Nucleation of superconductivity in a film in a reversing magnetic field

The linearized Ginzburg–Landau operator H = −∂²/∂x² + (−i∂/∂y − A(x))² acts in the continuum strip, with ∂ψ/∂x = 0 at x = 0 and ∂ψ/∂x = 0 at x = 2.5. The field B = A′ is 0.5 for 0 < x < 1 and −0.5 for 1 < x < 2.5, and A(0) = 0. Enclose E, the bottom of the spectrum.

Bounds are rounded outwards (lower ones down, upper ones up), and the parabolas' minima are rounded down. Gaps come from the printed numbers.

Here A = ½x and −½x + 1 in turn. For ψ = e^(iky)f(x), the potential for f is (A − k)², with lowest level E(k).

From above, take f = 1 on 0 < x < 2.5. It has ∫f′² = 0.
x | ∫f² | ∫Af² | ∫A²f²
0 to 1 | 1 | 1/4 | 1/12
1 to 2.5 | 3/2 | 3/16 | 3/32
The best k is ⟨A⟩ ≈ 0.1750, with energy 0 + 0.0708 − 0.0306, so E ≤ 0.041.

A ranges from −0.25 to 0.5, and beyond those k the potential only rises. In between, E(k) − k² is a minimum of functions linear in k, so it's concave and lies above its chords. Fine step potentials bound E(k) at each node:
k | E(k) ≥ | parabola below E back to the last node (rounded) | its minimum
−0.25 | 0.213 | – | –
0.2 | 0.040 | k² − 0.3344k + 0.0669 | 0.038 at 0.17
0.5 | 0.139 | k² − 0.3700k + 0.0740 | 0.040 at 0.2
The weakest stretch, −0.25 to 0.2, gives E ≥ 0.038.

Finite elements at k = 0.178 give E ≤ 0.039925. Adding nodes where the bound is weakest, with each E(k) bounded to five places:
nodes | weakest k | lower | gap/max abs(B) | seconds
2 | 0.17 | 0.0334 | 0.013 | 0.05
4 | 0.18 | 0.039825 | 2.0e-4 | 0.09
5 | 0.18 | 0.039894 | 6.2e-5 | 0.1
With 5 nodes, the parabolas stay above the unrounded upper bound outside [0.1, 0.2], so any minimizing k lies there.

At k = 0.178, ⟨x⟩ ≈ 1.23, ⟨(A − k)²⟩ ≈ 0.0396 and E″ ≈ 1.9, and the regions hold 0.4093 and 0.5907 of the state (uncertified).